Gap of a valence-bond solid of spins 3/2 and 1

An infinite chain repeats the sites A, B, C, D, E, F, of spins 3/2, 1, 1, 3/2, 3/2, 3/2. H = Σhᵢ has P(5/2) on AB, P(2) on BC, P(5/2) on CD, P(2) + P(3) on DE, P(3) on EF and P(2) + P(3) on FA, where P(J) projects two neighbours on total spin J. Bound the bulk gap Δ.

All bounds are rounded outwards (lower ones down, upper ones up). The percentage width comes from the printed bounds, as does the percentage after “at least”, which is rounded down.

The ground state Ω has n = 1, 1, 1, 2, 1, 2 spin-½ singlets on AB, BC, CD, DE, EF, FA, which caps J at 3/2, 1, 3/2, 1, 2, 1, and is unique by the AKLT argument. With x = Sᵢ·Sᵢ₊₁:
AB, CD: J = 1/2, 3/2, 5/2 has x = −5/2, −1, 3/2, so h = (2x + 5)(x + 1)/20
BC: J = 0, 1, 2 has x = −2, −1, 1, so h = (x + 2)(x + 1)/6
DE, FA: J = 0, 1, 2, 3 has x = −15/4, −11/4, −3/4, 9/4, so h = −(4x + 15)(4x + 11)(x − 3)/360
EF: J = 0, 1, 2, 3 has x = −15/4, −11/4, −3/4, 9/4, so h = (4x + 15)(4x + 11)(4x + 3)/5760

Upper bounds. The single mode ΣuᵢSᵢᶻΩ is orthogonal to Ω. Sᵢᶻ raises a bond's total spin J by at most 1, so the bond costs K|uᵢ − uᵢ₊₁|², with K the product of the top J's probability, the mean squared matrix element and the first penalty. Correlations are ⟨SᵢᶻSⱼᶻ⟩ = (Sᵢ+1)(Sⱼ+1)/3 times −n/(n+2) for each bond between.
bond | J: probability | squared element | K | −n/(n+2)
AB | 1/2: 4/9, 3/2: 5/9 | 3/2 → 5/2: 3/10 | 1/6 | −1/3
BC | 0: 1/3, 1: 2/3 | 1 → 2: 5/18 | 5/27 | −1/3
CD | 1/2: 4/9, 3/2: 5/9 | 3/2 → 5/2: 3/10 | 1/6 | −1/3
DE | 0: 3/8, 1: 5/8 | 1 → 2: 2/3 | 5/12 | −1/2
EF | 0: 1/6, 1: 5/12, 2: 5/12 | 2 → 3: 7/20 | 7/48 | −1/3
FA | 0: 3/8, 1: 5/8 | 1 → 2: 2/3 | 5/12 | −1/2
For uᵢ = (−1)ⁱ a cell has energy 647/108 and squared norm 19606/969, so Δ ≤ 0.297. Optimizing a plane wave that alters Ω's matrix-product tensors on 1, 2, 3, 4 sites (18, 66, 202, 684 parameters, 2 s) gives Δ ≤ 0.285, 0.2578, 0.25647, 0.25633 at a phase per cell of 0. On 3 sites, waves with Sᶻ = 0, 1, 2 give 0.25647, 0.25647, 0.631.

On three sites the penalized spins of the two bonds overlap by 6j symbols. The lowest sectors of h₁ + h₂ with several states in which both bonds can be penalized:
sites | total spin | bond spins | overlaps | least nonzero level
ABC | 3/2 | 5/2 × 2 | [[√5/10]] | 20E² − 40E + 19 = 0, E = (10 − √5)/10
ABC | 5/2 | 5/2 × 2 | [[√30/10]] | 10E² − 20E + 7 = 0, E = (10 − √30)/10
CDE | 1 | 5/2 × 2 | [[√5/10]] | 20E² − 40E + 19 = 0, E = (10 − √5)/10
CDE | 2 | 5/2 × 2,3 | [[√35/10,√2/10]] | (E − 1)(100E² − 200E + 63) = 0, E = (10 − √37)/10
CDE | 3 | 5/2 × 2,3 | [[2√5/5,√5/5]] | 1
DEF | 3/2 | 2,3 × 3 | [[√35/20], [1/20]] | 7/10
DEF | 5/2 | 2,3 × 3 | [[√10/5], [1/5]] | (E − 1)(25E² − 50E + 14) = 0, E = (5 − √11)/5
DEF | 7/2 | 2,3 × 3 | [[√3/2], [1/2]] | 1
BCD has the same least levels as ABC.
FAB has the same least levels as CDE.
EFA has the same least levels as DEF.
Over all sectors, listed or not, the nonzero levels are at least 0.4522 on ABC and BCD; 0.3917 on CDE and FAB; 0.3366 on DEF and EFA. As H² ≥ Σ(hᵢ + hᵢ₊₁)² − Σhᵢ², and h² is at most its largest weight times h, H² ≥ γH holds with γ, set by EF, equal to 0.3366 + 0.3366 − 1, which is not positive.

Lower bounds. Let εₘ be the least nonzero level of m consecutive terms with open ends. Terms more than 1 apart commute, so their products are ≥ 0, and ‖h‖ ≤ 1. Squaring the block and adding its translates, as Knabe did, then gives Δ ≥ (mεₘ − 1)/(m − 1). Gosset and Mozgunov's weights j(m + 1 − j) on the terms give (28/27)(ε₆ − 3/28) at m = 6. More flexibly, a semidefinite program makes Σᵢⱼhᵢhⱼ/(m − |i − j|) − γΣhᵢ/m + Y⊗1 − 1⊗Y ≥ 0 on the block, where Y acts on the excited states of m − 1 terms, within each total spin. Over all translates Y cancels and only distant products are missing, so H² ≥ γH and Δ ≥ γ.
m | largest matrix | εₘ ≥ | its total spin and sites | Knabe | Gosset–Mozgunov | unknowns in Y | γ | seconds
2 | 4 | 0.3366 | 5/2, DEF | none | none | 8 | fails (≈ −0.22) | 0.07
3 | 11 | 0.3168 | 1, DEFA | none | 7/300 | 76 | 0.191 | 0.3
4 | 30 | 0.2887 | 2, CDEFA | 0.0516 | 0.105 | 695 | 0.2520 | 0.8
5 | 81 | 0.2770 | 2, CDEFAB | 0.0962 | 0.146 | 6494 | 0.25551 | 48
6 | 276 | 0.2748 | 2, BCDEFAB | 0.129 | 0.173 | – | not run | 0.9

What mattered at m = 4. Each version of that inequality is limited by a worst block state (uncertified), whose products at distance 0, 1, … add up to about the best γ, in units of its energy. With Y = 0 it has 16, 34, 34, 16% of its energy on successive terms (averaged over degenerate states), whereas Y forces equal shares, on average over where the block starts.
version | % of its energy in the leading parts of h | products by distance | γ
Y = 0 | EF(3): 37, DE(2): 24, FA(2): 24, AB(5/2): 7, the rest: 8 | 1.0000, −1.0055, 0.0998, 0.0013 | 0.0956
no products beyond distance 1 | EF(3): 26, DE(2): 20, FA(2): 20, AB(5/2): 12, the rest: 22 | 1.0000, −0.9570 | 0.0429
full | EF(3): 25, DE(2): 20, FA(2): 20, AB(5/2): 13, the rest: 22 | 1.000, −0.839, 0.089, 0.002 | 0.2520

So 0.25551 ≤ Δ ≤ 0.25633, a width of 0.32% of the upper bound. The bound from the best explicit u above is too high by at least 15%.